Rydberg blockade on a 12-site patch of the square lattice, at detuning Δ = −1

12 atoms sit on a square grid of spacing 1 (dots are empty):
  .  1  2  .
  3  4  5  6
  7  8  9 10
  . 11 12  .
A radius of 1.6 blockades 30 pairs. No such pair may be doubly excited. In units of half the Rabi frequency, H = −Σ σˣᵢ − Δk on the allowed configurations, where k counts excited atoms and Δ = −1. Bound the lowest energy E₀.

Bounds, including those on Hψ/ψ, ⟨k⟩ and the cliques' levels, are rounded outwards (lower ones down, upper ones up). Widths come from the printed bounds.

Keeping the blockade only inside the cliques {1,2,4,5}, {3,7}, {6,10}, {8,9,11,12} enlarges the space, which can only lower the energy. Each clique is then a superatom whose drive grows as √size, with lowest level −(−1 + √(1 + 4×4))/2 > −1.562 and −(−1 + √(1 + 4×2))/2 = −1, so E₀ ≥ −2×1.562 − 2×1 = −5.124.

Off-diagonal elements are ≤ 0, so E₀ ≥ min Hψ/ψ for any ψ > 0 (Barta). The N(k) configurations with k excitations leave at most F(k) atoms free to be excited. Take ψ = 0.44ᵏ. Then Hψ/ψ (last column) is lowest for an excited set that leaves the most free:
k | N | such a set | its free atoms | F | −k/0.44 + k − 0.44F ≥
0 | 1 | {} | {1…12} | 12 | −5.28
1 | 12 | {1} | {6…12} | 7 | −4.36
2 | 36 | {1,6} | {7,8,11,12} | 4 | −4.31
3 | 28 | {1,6,7} | {12} | 1 | −4.26
4 | 2 | {1,6,7,12} | {} | 0 | −5.1
So this ψ gives E₀ ≥ −5.28. From above, ψ = 0.35ᵏ weights the rows by N×0.1225ᵏ ≈ 1, 1.47, 0.540, 0.0515, 0.000450. The unrounded weights give ⟨k⟩ ≥ 0.883, so E₀ ≤ −(−1 + 2/0.35)⟨k⟩ ≤ −4.16.

Now let ψ be any function of k. Barta gives E₀ ≥ −4.54 if every ratio r(k) = ψ(k+1)/ψ(k) has F(k)r(k) ≤ 4.54 + k − k/r(k−1). Rounding each down:
  r(0) = 4.54/12 → 0.3783
  r(1) = (4.54 + 1 − 1/0.3783)/7 → 0.4137
  r(2) = (4.54 + 2 − 2/0.4137)/4 → 0.4263
  r(3) = (4.54 + 3 − 3/0.4263)/1 → 0.5027
and finally 4.54 + 4 − 4/0.5027 ≈ 0.58 ≥ 0. This is a tridiagonal eigenproblem with squared off-diagonals (k+1)F(k) = 12, 14, 12, 4. Rayleigh's upper bound replaces F(k) by its mean (k+1)N(k+1)/N(k), giving 12, 2²×36/12 ≈ 12.0, 3²×28/36 ≈ 7.00, 4²×2/28 ≈ 1.14.

Or each excited atom brings its own factor:
atoms | neighbours | factor | true occupation ≈
1, 2, 3, 6, 7, 10, 11, 12 | 1: {2,3,4,5} | 0.45 | 0.10
4, 5, 8, 9 | 4: {1,2,3,5,7,8,9} | 0.29 | 0.04
Of the 79 configurations, none is worse than the first of these three:
  {1,6,8} excited, none free: 3 − 2/0.45 − 1/0.29 ≥ −4.893
  {2,3,10,11} excited, none free: 4 − 4/0.45 ≥ −4.889
  none excited, all free: −8×0.45 − 4×0.29 ≥ −4.760
So E₀ ≥ −4.893, against −5.28 with one factor.

Barta's and Rayleigh's bounds, each optimized separately, with parameters counted after symmetry and widths relative to the 4.2281 that driving provably gains:
  ψ(k), from the two tridiagonal eigenvalues (4 parameters): [−4.5374, −4.1822], 8.4%
  a factor per excited atom (2 parameters): [−4.8081, −4.2189], 14%
  × a function of k (5 parameters): [−4.3356, −4.2233], 2.7%
  × a factor per free atom (7 parameters): [−4.2402, −4.2281], 0.29%
  × pair factors at distance 2 in the blockade graph (10 parameters): [−4.2316, −4.2281], 0.083%
  eigenvector (all 79 configurations): [−4.2282, −4.2281]

Elsewhere ψ(k) gives [−2.43, −2.34] at Δ = −4, [−5.91, −5.30] at Δ = 0, [−10.39, −9.18] at Δ = 2 and [−80.21, −80.05] at Δ = 20. For large Δ the ends approach −4Δ − 4/Δ and −4Δ − 1.14/Δ.